Linear H₄³⁺ along a magnetic field of 4.7e9 T

Nuclei of charges 1, 1, 1 and 1 are fixed on the z axis at −0.3, −0.1, 0.1 and 0.3, at distances r₁, r₂, r₃ and r₄ from the electron. In atomic units the nonrelativistic electron has H = ½(p + A)² − 10000 − 1/r₁ − 1/r₂ − 1/r₃ − 1/r₄, with A = 10000(−y, x, 0), so B = 20000, and the lowest Landau level is at 0. In the 3D continuum, enclose E, the lowest level with L_z = −3.

Bounds, including those on constants and percentages, are rounded outwards (lower ones down, upper ones up), as are the least and greatest depths. Gaps and percentages come from the printed numbers.

A share 0.005 of p²/2 holds the united charge's level n = 4 at −0.5/0.005, and lowers the Landau level by 40000(1 − √0.995) ≈ 100.1, so E ≥ −201.

The Landau level n costs 20000n. Let Vₙ(z) be the attraction's element between levels 0 and n. A unit charge at the origin has V₀ = 100·[(15 − 18ζ² + 12ζ⁴ − 8ζ⁶)g + 30ζ − 16ζ³ + 8ζ⁵]/48, with ζ = 100·|z| and g = √π exp(ζ²) erfc ζ. That peaks at (5/16)√(10000π) ≤ 55.4, where (Vₙ/V₀)² = 1/16, 9/640 and 5/1024 for n = 1, 2, 3, and falls as 1/|z| − 0.0002/|z|³. On n ≥ 1, a computed matrix norm gives 1/r ≤ 0.43n√B, so the attraction uses at most 4·0.43/√20000 ≤ 0.013 of those levels' cost. Completing the square on them puts E between the lowest levels of the 1D wells V₀ (of all the nuclei) and
  W = V₀ + Y/0.987,  Y = Σ Vₙχₙ over all n ≥ 1.
Freezing z gives χₙ = Vₙ/(20000n), and Schur's test allows the smoothed χₙ = (20000n + ½p_z²)⁻¹Vₙ. The table's Y is summed from unrounded Vₙ.
z | axial attraction | V₀ | V₁ | V₂ | frozen Y | smoothed Y
0 | 26.7 | 26.3 | 0.193 | 0.0041 | 1.9e-6 | 1.9e-6
0.1 | ∞ | 67.8 | 13.9 | 6.6 | 0.011 | 0.0095
0.2 | 25.3 | 24.9 | 0.191 | 0.0041 | 1.8e-6 | 1.9e-6
0.3 | ∞ | 64.5 | 13.9 | 6.6 | 0.011 | 0.0095
0.305 | 209 | 61.9 | 12.1 | 5.3 | 0.0082 | 0.0074
0.31 | 109 | 56.2 | 8.86 | 3.2 | 0.0042 | 0.0042
0.32 | 58.5 | 44.6 | 4.13 | 0.96 | 8.8e-4 | 9.9e-4
0.34 | 33.0 | 30.4 | 1.07 | 0.11 | 5.7e-5 | 6.5e-5
0.4 | 16.8 | 16.6 | 0.0978 | 0.0021 | 4.8e-7 | 4.9e-7
0.7 | 6.42 | 6.41 | 0.00231 | 2.7e-6 | 2.7e-10 | 2.7e-10

The nodes of u″ = −q²u, q² = 2(depth + ε), count the levels below ε. Take ε = −39.6 with the frozen W's greatest depth in each step, and ε = −27.2 with V₀'s least. Start from u′(0) = 0, by symmetry, and carry q and u′/u unrounded.
z | greatest | q | final u′/u | least | q | final u′/u
0 to 0.05 | 32.1 | 3.87i | 0.741 | 26.2 | 1.41i | 0.0998
0.05 to 0.08 | 48.9 | 4.31 | 0.176 | 32 | 3.10 | −0.188
0.08 to 0.09 | 60 | 6.39 | −0.232 | 48.7 | 6.56 | −0.620
0.09 to 0.11 | 67.9 | 7.52 | −1.38 | 59.8 | 8.07 | −1.96
0.11 to 0.13 | 59.9 | 6.37 | −2.26 | 40.4 | 5.14 | −2.59
0.13 to 0.17 | 40.5 | 1.34 | −2.56 | 27.1 | 0.447i | −2.88
0.17 to 0.25 | 29.9 | 4.40i | −1.33 | 24.9 | 2.14i | −3.26
0.25 to 0.28 | 46.1 | 3.61 | −1.80 | 29.8 | 2.28 | −3.79
0.28 to 0.32 | 64.6 | 7.07 | −4.16 | 44.5 | 5.88 | −6.15
0.32 to 0.36 | 44.7 | 3.19 | −5.49 | 23.3 | 2.79i | −7.74
Beyond 0.36 the depths 23.4 and 0 add a node if u′/u < −5.69 and −7.38. With 0 and 1 nodes in z > 0, −39.6 ≤ E ≤ −27.2.

With fine steps, and χ₁ to χ_N smoothed and used in the trial f(z)(|0⟩ + Σχₙ|n⟩):
N | lower | upper | gap/binding | seconds
0 | −32.6275 | −32.6246 | 0.0089% | 1
1 | −32.6274 | −32.6255 | 0.0058% | 1
3 | −32.6274 | −32.6256 | 0.0055% | 0.9
10 | −32.6274 | −32.6256 | 0.0055% | 0.9
Relative gaps use the electron's binding energy at the best upper bound, 32.6256, or about 888 eV. The adiabatic approximation, which keeps V₀ alone, has its level between −32.6263 and −32.6246. So the fine steps account for a gap of at most 0.0053%, and that approximation misses at most 0.0086% of the binding. The binding energy is overstated 6.2 times by the shared kinetic energy.

The adiabatic state has ⟨V₀⟩ ≈ 36.2 and √⟨z²⟩ ≈ 0.197 (uncertified), and rms distance from the axis √(8/20000) ≈ 0.0200.

At spacing R the nuclei repel with (13/3)/R:
R | E from | to | total from | to
0.05 | −60.004 | −60.000 | 26.662 | 26.667
0.1 | −46.722 | −46.719 | −3.389 | −3.385
0.15 | −38.285 | −38.282 | −9.397 | −9.393
0.2 | −32.628 | −32.625 | −10.962 | −10.958
0.3 | −25.610 | −25.608 | −11.166 | −11.163
0.4 | −21.482 | −21.480 | −10.649 | −10.646
0.8 | −14.726 | −14.724 | −9.310 | −9.307
So among equal spacings the total has a local minimum between R = 0.2 and 0.4. A lone H with L_z = −3 has its lowest level between −10.500 and −10.498, so at R = 0.3 the ion lies at least 0.663 below that and distant bare nuclei. The loss of a single nucleus isn't tested.